Barta's bound for the XXZ model on a polyhedron of 8 triangles and 3 hexagons

For 12 spins 1/2, H = Σ (−SᵢˣSⱼˣ − SᵢʸSⱼʸ − 0.5 SᵢᶻSⱼᶻ) over 21 bonds: the path 1–2–…–12, 1–8, 1–10, 2–4, 3–5, 3–12, 4–6, 5–12, 7–9, 8–10, 9–11. Bound the lowest energy E with total Sᶻ = 0, and the step from E to the lowest energy with Sᶻ = 1.

Bounds are rounded outwards (lower ones down, upper ones up) unless marked “about”, and the stars' minima are rounded down. Errors and the step's range come from the printed bounds.

Every exchange element is −1/2, though the graph has odd loops, so E ≥ min Hψ/ψ for any ψ > 0 on the 924 configurations with 6 spins down. If a counts antiparallel bonds, ψ = 1 has Hψ/ψ = −2.625 − 0.25a. As a is at most 15 and averages 21×2×6×6/(12×11) = 126/11, −6.375 ≤ E ≤ −5.488.

Take ψ = tᵃ with t = 1.05. Exchanging an antiparallel bond's spins adds −½t^(the change in a) to the diagonal energy. The worst configuration at each a:
a | configurations | down spins of the worst | Hψ/ψ
15 | 50 | {1,3,5,7,8,11} | 1.125 − ½(6 + 4t⁻¹ + 4t⁻³ + t⁻⁴) ≥ −5.919
14 | 108 | {1,3,5,6,9,10} | 0.875 − ½(2t + 4 + 6t⁻¹ + 2t⁻²) ≥ −5.940
13 | 132 | {1,4,5,6,8,11} | 0.625 − ½(3t² + 2t + 2 + 3t⁻¹ + 2t⁻² + t⁻³) ≥ −5.847
12 | 182 | {3,4,5,8,9,10} | 0.375 − ½(12t) ≥ −5.925
11 | 198 | {2,3,4,7,9,11} | 0.125 − ½(t⁴ + 4t² + 4t + 2) ≥ −5.788
10 | 96 | {2,3,4,7,8,9} | −0.125 − ½(2t³ + 6t² + 2t) ≥ −5.641
9 | 72 | {2,3,4,6,7,9} | −0.375 − ½(t⁴ + 2t³ + 2t² + 2t + 2) ≥ −5.293
8 | 66 | {1,2,4,6,7,8} | −0.625 − ½(4t³ + 4t²) ≥ −5.146
7 | 6 | {2…6,11} | −0.875 − ½(2t⁴ + 4t + t⁻⁴) ≥ −4.602
5 | 12 | {1…6} | −1.375 − ½(t⁴ + 4t³) ≥ −4.299
3 | 2 | {1,7…11} | −1.875 − ½(3t⁴) ≥ −3.699
So E ≥ −5.940. Raising t worsens the row a = 12, and lowering it a = 14. Numerically, those values of a hold 22% and 18% of the true state's weight.

For comparison, a star of d bonds with Sᶻ = m has its lowest level at −Δ/4 − ½√((d+1)²/4 + (Δ² − 1)m²) if |m| ≤ (d − 1)/2, where Δ = −0.5 is the zz coupling. Its polarized states, at Δd/4, lie higher. H is half the sum of the stars of 3 and 4 bonds around every site, with the minima 0.125 − 4/4 and 0.125 − ½√(2.5² − 0.75×0.5²), so E ≥ ½(−6×0.875 − 6×1.107) = −5.946.

The eigenvector certifies −5.61406 ≤ E ≤ −5.61405. Barta's and Rayleigh's bounds, each optimized, with parameters counted after symmetry and errors relative to that upper end:
  tᵃ (1 parameter): −5.935 (5.7%) and −5.592 (0.39%)
  a factor per bond (3 parameters): −5.903 (5.1%) and −5.592 (0.39%)
  + pairs at distance 2 (6 parameters): −5.659 (0.80%) and −5.61387 (0.0032%)
  + all pairs (8 parameters): −5.629 (0.27%) and −5.61399 (0.0011%)
Rayleigh's best t is about 1.105, and at its unrounded value Barta's bound is about −6.3.

With 5 spins down, such functions give [−5.555, −5.52895]. So by them alone the step lies between −5.555 + 5.61399 = 0.05899 and −5.52895 + 5.629 = 0.10005. That sector's eigenvector certifies [−5.52906, −5.52905], and the two eigenvectors narrow the difference to [0.08499, 0.08501].